48 particles with the Coulomb repulsion 1/r in a periodic 2D cell

48 identical classical particles lie in a periodic cell of area 48, which is a 60° rhombus. They and their images interact by v(r) = 1/r, in a uniform neutralizing background. Enclose e₀, the least value of the energy per particle e.

Bounds, including the one on the difference from the infinite crystal, are rounded outwards (lower ones down, upper ones up) after allowing for numerical error, which can move even a round value. Gaps come from the printed bounds.

The edges are 7.445, 7.445, and the wave exp(2πik·x) with indices (n₁ n₂) has k² = q/41.569, where q = n₁² + n₂² − n₁n₂. Take Ewald's split v = s + w with s = erfc(√π r)/r, and let a hat denote the Fourier transform. Then e = b + ½ Σ s(r) + ½ Σ m ŵ(k). The first sum is over a particle's partners and images, averaged over particles, and the second over k ≠ 0, with m = |Σ exp(2πik·x)|²/2304. The constant is b = [−ŝ(0) − w(0)]/2 = −2. Both sums are nonnegative, so e₀ ≥ −2.0001.

A Bravais lattice fits if its reciprocal basis has integer indices with determinant ±48. The best found are:
basis | q | first three r (partners) | ½ Σ s | ½ Σ m ŵ | e, at most
(4 8) (4 −4) | 48, 48 | 1.075 (6), 1.861 (6), 2.149 (6) | 0.01974211 | 0.01974211 | −1.96051578
(1 7) (7 1) | 43, 43 | 1.017 (4), 1.241 (2), 1.612 (2) | 0.02276 | 0.02276 | −1.95448
(5 7) (4 −4) | 39, 48 | 0.969 (2), 1.075 (2), 1.231 (2) | 0.023932 | 0.023932 | −1.95213
(7 3) (2 −6) | 37, 52 | 0.943 (2), 1.118 (2), 1.211 (2) | 0.02563 | 0.02563 | −1.9487
None of 304 numerical descents beats the first.

Following Delsarte and Yudin, move a function g(x) = Σ g_k cos(2πk·x)/48 from the first sum to the second. Both stay nonnegative if g lies below s summed over images and g_k ≥ −ŵ(k), and the bound rises by [g₀ − g(0)]/2. Linear programs find g, and Taylor bounds on boxes prove the inequality. Gaps are relative to the 0.0395 between b and the upper bound. Unused waves have g_k = 0, so their ½ Σ m ŵ is dropped, which is listed for the best trial on the same scale. The relaxed (dual) optimum can give an unused wave an impossible m ≤ −0.002, and the first with k² < 5.5 is named.
q up to | waves | lower bound | gap | dropped | violated | seconds
13 | 54 | −1.9953 | 88% | 50% | m(4 4) = −0.37 | 0.1
27 | 96 | −1.9857 | 64% | 50% | m(6 4) = −0.28 | 0.1
43 | 162 | −1.9808 | 51% | 50% | m(9 5) = −0.0059 | 0.2
93 | 348 | −1.960661 | 0.37% | under 0.1% | m(11 8) = −0.17 | 0.4 (second of two passes)
139 | 510 | −1.96052099 | 0.013% | under 0.1% | – | 0.4 (second of two passes)
208 | 756 | −1.96051592 | 0.00035% | under 0.1% | – | 0.7 (second of two passes)
So −1.96051592 ≤ e₀ ≤ −1.96051578. The smallest gaps also reflect the solver's tolerance, which tightens from row to row.

Some waves of the best certificate, with m averaged over those related by symmetry (uncertified; 0 means zero within the solvers' tolerance):
indices | number | q | k | ŵ | ŵ + g_k | m, relaxed | m, trial
(1 1) | 6 | 1 | 0.155 | 4.50 | 4.51 | 0 | 0
(2 1) | 6 | 3 | 0.269 | 1.86 | 1.87 | 0 | 0
(2 2) | 6 | 4 | 0.310 | 1.41 | 1.41 | 0 | 0
(5 5) | 6 | 25 | 0.776 | 0.0669 | 0.0397 | 0 | 0
(6 3) | 6 | 27 | 0.806 | 0.0538 | 0.0273 | 0 | 0
(6 4) | 12 | 28 | 0.821 | 0.0483 | 0.0230 | 0 | 0
(6 5) | 12 | 31 | 0.864 | 0.0352 | 0.0131 | 0 | 0
(6 6) | 6 | 36 | 0.931 | 0.0211 | 0.0039 | 0 | 0
(7 4) | 12 | 37 | 0.943 | 0.0191 | 0.0024 | 0 | 0
(7 5) | 12 | 39 | 0.969 | 0.0157 | 0.0012 | 0 | 0
(7 6) | 12 | 43 | 1.017 | 0.0106 | 7.6×10⁻⁷ | 0 | 0
(8 4) | 6 | 48 | 1.075 | 0.00658 | 0 | 1 | 1
(7 7) | 6 | 49 | 1.086 | 0.00599 | 7.1×10⁻⁷ | 0 | 0
(8 5) | 12 | 49 | 1.086 | 0.00599 | 1.9×10⁻⁷ | 0 | 0
(8 6) | 12 | 52 | 1.118 | 0.00452 | 6.9×10⁻⁶ | 0 | 0
(8 7) | 12 | 57 | 1.171 | 0.00285 | 0.00066 | 0 | 0
(9 5) | 12 | 61 | 1.211 | 0.00198 | 0.0014 | 0 | 0
(9 6) | 12 | 63 | 1.231 | 0.00165 | 0.0017 | 0 | 0
(8 8) | 6 | 64 | 1.241 | 0.00151 | 0.0014 | 0 | 0
(9 7) | 12 | 67 | 1.270 | 0.00115 | 0.0017 | 0 | 0

The infinite triangular crystal has e = −1.960515789. The trial matches that, and nothing in this cell is more than 1.4×10⁻⁷ lower.